26 particles with the Yukawa repulsion exp(−2r)/r in a periodic 2D cell

26 identical classical particles lie in a periodic cell of area 26, which is a √3 : 2 rectangle. They and their images interact by v(r) = exp(−2r)/r. Enclose e₀, the least value of the energy per particle e.

Bounds, including those on the frustration, are rounded outwards (lower ones down, upper ones up). Gaps come from the printed bounds.

The edges are 4.745, 5.479, and the wave exp(2πik·x) with indices (n₁ n₂) has k² = q/90.067, where q = 4n₁² + 3n₂². Take Ewald's split v = s + w with s = ∫ exp(−τr²) exp(−1/τ) dτ/√(πτ) over τ > π, and let a hat denote the Fourier transform. Then e = b + ½ Σ s(r) + ½ Σ m ŵ(k). The first sum is over a particle's partners and images, averaged over particles, and the second over k ≠ 0, with m = |Σ exp(2πik·x)|²/676. The constant is b = [ŵ(0) − w(0)]/2 = 0.36505. Both sums are nonnegative, so e₀ ≥ 0.3650.

A Bravais lattice fits if its reciprocal basis has integer indices with determinant ±26. The best found are:
basis | q | first three r (partners) | ½ Σ s | ½ Σ m ŵ | e, at most
(3 4) (5 −2) | 84, 112 | 0.966 (2), 1.115 (2), 1.173 (2) | 0.018162 | 0.015684 | 0.39890
(2 5) (4 −3) | 91, 91 | 1.005 (4), 1.316 (2), 1.52 (2) | 0.01872 | 0.01617 | 0.39994
(1 5) (5 −1) | 79, 103 | 0.937 (2), 1.069 (2), 1.382 (2) | 0.0214 | 0.0183 | 0.4048
(4 −2) (1 6) | 76, 112 | 0.919 (2), 1.115 (2), 1.282 (2) | 0.0225 | 0.0191 | 0.4067
The best of 304 numerical descents is lower by 0.00133. A particle's nearest partners average 0.46 at 0.92, 0.46 at 1.02–1.03, 0.77 at 1.04, 3.69 at 1.06–1.11, 0.31 at 1.21 and 0.31 at 1.30, and its verified energy gives e₀ ≤ 0.39757.

Following Delsarte and Yudin, move a function g(x) = Σ g_k cos(2πk·x)/26 from the first sum to the second. Both stay nonnegative if g lies below s summed over images and g_k ≥ −ŵ(k), and the bound rises by [g₀ − g(0)]/2. Linear programs find g, and Taylor bounds on boxes prove the inequality. Gaps are relative to the 0.0325 between b and the upper bound. Unused waves have g_k = 0, so their ½ Σ m ŵ is dropped, which is listed for the best trial on the same scale. The relaxed (dual) optimum can give an unused wave an impossible m ≤ −0.002, and the first with k² < 5.5 is named.
q up to | waves | lower bound | gap | dropped | violated | seconds
28 | 26 | 0.3677 | 92% | 46% | m(1 3) = −0.55 | 0.2
52 | 50 | 0.3773 | 62% | 44% | m(3 3) = −0.18 | 0.2
100 | 88 | 0.3809 | 51% | 14% | m(5 3) = −0.25 | 0.3
199 | 182 | 0.39374 | 12% | under 0.1% | m(2 8) = −0.23 | 0.5
300 | 268 | 0.39418 | 10% | under 0.1% | m(4 9) = −0.027 | 0.8
448 | 416 | 0.39419 | 10% | under 0.1% | m(3 12) = −0.025 | 0.5
So 0.39419 ≤ e₀ ≤ 0.39757.

Some waves of the best certificate, with m averaged over those related by symmetry (uncertified; 0 means zero within the solvers' tolerance):
indices | number | q | k | ŵ | ŵ + g_k | m, relaxed | m, trial
(0 1) | 2 | 3 | 0.183 | 0.975 | 1.01 | 0 | 0
(1 0) | 2 | 4 | 0.211 | 0.887 | 0.920 | 0 | 0.0001
(1 1) | 4 | 7 | 0.279 | 0.683 | 0.708 | 0 | 5×10⁻⁵
(3 0) | 2 | 36 | 0.632 | 0.107 | 0.0965 | 0 | 0.0034
(2 4) | 4 | 64 | 0.843 | 0.0265 | 0.0125 | 0 | 0.0017
(4 1) | 4 | 67 | 0.862 | 0.0231 | 0.0100 | 0 | 0.0023
(0 5) | 2 | 75 | 0.913 | 0.0159 | 0.00381 | 0 | 0
(4 2) | 4 | 76 | 0.919 | 0.0152 | 0.00383 | 0 | 0.0016
(1 5) | 4 | 79 | 0.937 | 0.0133 | 0.0023 | 0 | 0.019
(3 4) | 4 | 84 | 0.966 | 0.0106 | 0.0011 | 0 | 0.0092
(2 5) | 4 | 91 | 1.005 | 0.00780 | 0 | 0.21 | 0.26
(4 3) | 4 | 91 | 1.005 | 0.00780 | 0 | 0.088 | 0.0022
(5 0) | 2 | 100 | 1.054 | 0.00527 | 0 | 0.25 | 0.83
(5 1) | 4 | 103 | 1.069 | 0.00463 | 0 | 0.21 | 0.054
(0 6) | 2 | 108 | 1.095 | 0.00373 | 0 | 0.14 | 0.050
(3 5) | 4 | 111 | 1.110 | 0.00328 | 0 | 0.41 | 0.47
(1 6) | 4 | 112 | 1.115 | 0.00315 | 0 | 0.16 | 0.060
(4 4) | 4 | 112 | 1.115 | 0.00315 | 0 | 0.11 | 0.0025
(5 2) | 4 | 112 | 1.115 | 0.00315 | 0 | 0.14 | 0.0018
(2 6) | 4 | 124 | 1.173 | 0.00190 | 0.00043 | 0 | 0.074
(5 3) | 4 | 127 | 1.187 | 0.00167 | 0.00066 | 0 | 0.0020
Over all waves, and from unrounded values, the trial's ½ Σ (ŵ + g_k) m is 52% of the gap, with 10% from (3 0), and its pairs' s − g is the rest.

The infinite triangular crystal has e = 0.393543. This cell provably frustrates it, by between 0.00064 and 0.0041 per particle.